Choosing moments to bound the energy of p-xylylene in the Pariser–Parr–Pople model

The molecule is C₈H₈, with the SMILES C=C1C=CC(=C)C=C1. Its eight carbons, numbered in that order, have one π orbital each, and the eight bonds are 1–2–3–4–5–6, 7–8, 2–8 and 5–7. The Hamiltonian is H = −Σ tᵢⱼhᵢⱼ + U Σ nᵢ↑nᵢ↓ + Σ Vᵢⱼ(nᵢ − 1)(nⱼ − 1), where hᵢⱼ = Σσ (c†ᵢσ cⱼσ + h.c.) hops along a bond. The hopping tᵢⱼ is 2.2 eV on 2–3, 2–8, 4–5 and 5–7, and 2.6 eV on the other bonds, with U = 11.26 eV. The geometry is idealized as flat, with bonds of 1.4 Å, regular rings and radial bonds from the rings. The last sum has each pair of atoms once. At r Å apart, Vᵢⱼ is Ohno's form U/√(1 + (Ur/14.4)²) rounded to 0.01 eV, which at the shortest distances gives 7.59 eV at 1.40 Å, 5.25 eV at 2.425 Å and 4.68 eV at 2.80 Å.

E₀ is the lowest energy of this finite lattice model with eight π electrons. Which of 11 families of constraints raise a lower bound on it most cheaply?

Bounds are rounded outwards (lower ones down, upper ones up), and in the table of candidates, shares between 1.5% and 2% are rounded down. Unless stated otherwise, gaps and percentages come from the printed numbers.

The Hückel levels are ±5.135, ±3.510, ±2.600 and ±0.975 eV, so eight free electrons close a shell below a gap of 1.950 eV, at a total of −24.44 eV. With the interaction, the best determinant found, which breaks spin symmetry with |n↑ − n↓| up to 0.47, gives E₀ ≤ −16.2721 eV, and a Lanczos vector of spin 0 over 4900 determinants gives E₀ ≤ −17.5673 eV. Their difference, 1.2952 eV, serves as the correlation energy.

A ground state makes the matrix ⟨A†B⟩ positive semidefinite for A, B in any list of operators, and has ⟨A†(Σnᵢ − 8)⟩ = 0, so the least ⟨H⟩ under these conditions is a lower bound. The first list has 1, cᵢσ, nᵢ, nᵢ↑nᵢ↓, cᵢ↑cᵢ↓, the spins Sᵢ and their adjoints. Averaging over spin rotations, particle–hole conjugation and the four permutations of the atoms that preserve H leaves 54 unknown moments, and the bound is −24.4405 eV, which up to rounding is no better than dropping the interaction. No state has the optimal moments found. They make atom 2 empty, single and double with probabilities p₀ = 0.000, p₁ = 1.000 and p₂ = 0.000, for which Cauchy–Schwarz limits √(⟨h₁₂⟩² + ⟨h₂₃⟩² + ⟨h₂₈⟩²) to √(8p₁)(√p₀ + √p₂) = 0.00, yet they have √(1.639² + 0.797² + 0.797²) = 1.99.

At atom 2 the equations of motion are
  [c₂↑, H] = −2.6c₁↑ − 2.2c₃↑ − 2.2c₈↑ + 11.26n₂↓c₂↑ + φc₂↑,
  [n₂↓c₂↑, H] = 11.26n₂↓c₂↑ + φn₂↓c₂↑ − 2.6(n₂↓c₁↑ − S⁻₂c₁↓ + c†₁↓c₂↑c₂↓) − 2.2(n₂↓c₃↑ − S⁻₂c₃↓ + c†₃↓c₂↑c₂↓) − 2.2(n₂↓c₈↑ − S⁻₂c₈↓ + c†₈↓c₂↑c₂↓),
where φ = 7.59(n₁ − 1) + 7.59(n₃ − 1) + 7.59(n₈ − 1) + 5.25(n₄ − 1) + … is the potential of the other atoms.
They suggest some of these 11 candidates, each taken together with adjoints, spin-rotated images and i ↔ j:
- Hubbard operators: nᵢ↓cᵢ↑ on the 8 atoms
- bond hops: c†ᵢσ cⱼσ′ on the 8 bonds
- bond pairs: cᵢσ cⱼσ′ on the 8 bonds
- spin-dressed electrons: Sᶻᵢcⱼ↑ + S⁻ᵢcⱼ↓ on the 8 bonds
- pair-dressed holes: c†ⱼ↓cᵢ↑cᵢ↓ on the 8 bonds
- spin twists: Sᵢ×Sⱼ on the 8 bonds
- spin-dressed Hubbard operators: Sᶻᵢ(nⱼ↓ − ½)cⱼ↑ + S⁻ᵢ(nⱼ↑ − ½)cⱼ↓ on the 8 bonds
- distant spin dressings: Sᶻᵢcₖ↑ + S⁻ᵢcₖ↓ on the 10 pairs i, k two bonds apart
- distant charge dressings: nᵢcₖ↑ on the 10 pairs i, k two bonds apart
- three-site operators: the spin-½ parts of c†cc, one factor per atom, on the 10 connected triples
- three-site density matrices: ρ ⪰ 0 on the 10 connected triples

Each round tries every candidate left. The table gives the share of the remaining gap that it closes, and in brackets the moments that it adds. Of those that close at least 2% and a third of the round's largest share, the best per added moment is kept. A row ends when its family is kept. We stop after six rounds. Figures for sets whose bounds aren't printed use unrounded values.

candidate | round 1 | round 2 | round 3 | round 4 | round 5 | round 6
Hubbard operators | 61% (14)
bond hops | 83% (50) | 61% (50)
bond pairs | 35% (20) | 0% (20) | 7% (14) | 25% (14)
spin-dressed electrons | 0% (32) | 13% (42) | 23% (39)
pair-dressed holes | 36% (27) | 3% (40) | 11% (34) | 32% (58) | 12% (58) | 14% (48)
spin twists | 0% (10) | 0% (10) | 1% (25) | 1% (20) | 3% (20) | 1% (17)
spin-dressed Hubbard operators | 0% (37) | 0.3% (42) | 5% (42) | 3% (59) | 5% (59) | 14% (48)
distant spin dressings | 0% (42) | 13% (57) | 19% (57) | 9% (82) | 9% (82) | 11% (82)
distant charge dressings | 0% (42) | 31% (57) | 10% (57) | 10% (87) | 6% (87) | 8% (77)
three-site operators | 0% (215) | 1.8% (250) | 50% (212) | 53% (293) | 51% (281) | 41% (271)
three-site density matrices | 59% (98) | 31% (90) | 23% (76) | 40% (66) | 22% (66)

round | added | moments | largest block | seconds for the kept set | E₀ ≥ | gap/correlation energy
1 | Hubbard operators | 68 | 6 | 0.06 | −20.2780 | 209%
2 | bond hops | 118 | 7 | 0.1 | −18.6194 | 81%
3 | spin-dressed electrons | 157 | 11 | 0.1 | −18.3763 | 62%
4 | bond pairs | 171 | 11 | 0.1 | −18.1763 | 47%
5 | three-site density matrices | 237 | 11 | 0.2 | −18.0452 | 37%
6 | pair-dressed holes | 285 | 16 | 0.2 | −17.9764 | 32%

The distant charge dressings work together with the Hubbard operators: they raise the bound by under 0.001 eV in round 1, but by 0.848 eV in round 2. Once the Hubbard operators are in, the gain from three-site density matrices falls from 4.026 eV to 0.843 eV. Leaving one family out of the final set multiplies its gap by 1.17 (Hubbard operators), 3.3 (bond hops), 1.81 (spin-dressed electrons), 1.00 (bond pairs), 1.31 (three-site density matrices) and 1.17 (pair-dressed holes).

Here are some uncertified moments of the optima found, beside the symmetry-averaged trial state's. Some spin correlations are left out.

moment | round 1 | round 2 | round 6 | trial state
⟨n₁↑n₁↓⟩ | 0.096 | 0.126 | 0.143 | 0.152
⟨n₂↑n₂↓⟩ | 0.224 | 0.198 | 0.199 | 0.197
⟨n₃↑n₃↓⟩ | 0.196 | 0.177 | 0.180 | 0.184
⟨h₁₂⟩ | 1.394 | 1.500 | 1.532 | 1.603
⟨h₂₃⟩ | 0.921 | 0.853 | 0.776 | 0.694
⟨h₃₄⟩ | 1.560 | 1.571 | 1.616 | 1.668
⟨S₁·S₂⟩ | – | – | −0.354 | −0.376
⟨S₂·S₃⟩ | – | – | −0.099 | −0.076
⟨S₃·S₄⟩ | – | – | −0.381 | −0.390

The mean occupations per one-electron orbital, each rounded on its own, are:

level | round 1 | round 2 | round 6 | trial state
−5.135 | 1.996 | 1.990 | 1.976 | 1.974
−3.510 | 1.992 | 1.980 | 1.956 | 1.942
−2.600 | 1.972 | 1.959 | 1.950 | 1.945
−0.975 | 1.626 | 1.740 | 1.783 | 1.812
0.975 | 0.374 | 0.260 | 0.217 | 0.188
2.600 | 0.028 | 0.041 | 0.050 | 0.055
3.510 | 0.008 | 0.021 | 0.043 | 0.058
5.135 | 0.005 | 0.010 | 0.024 | 0.026

With the multipliers checked in interval arithmetic, the families kept give −17.9764 ≤ E₀ ≤ −17.5673 eV.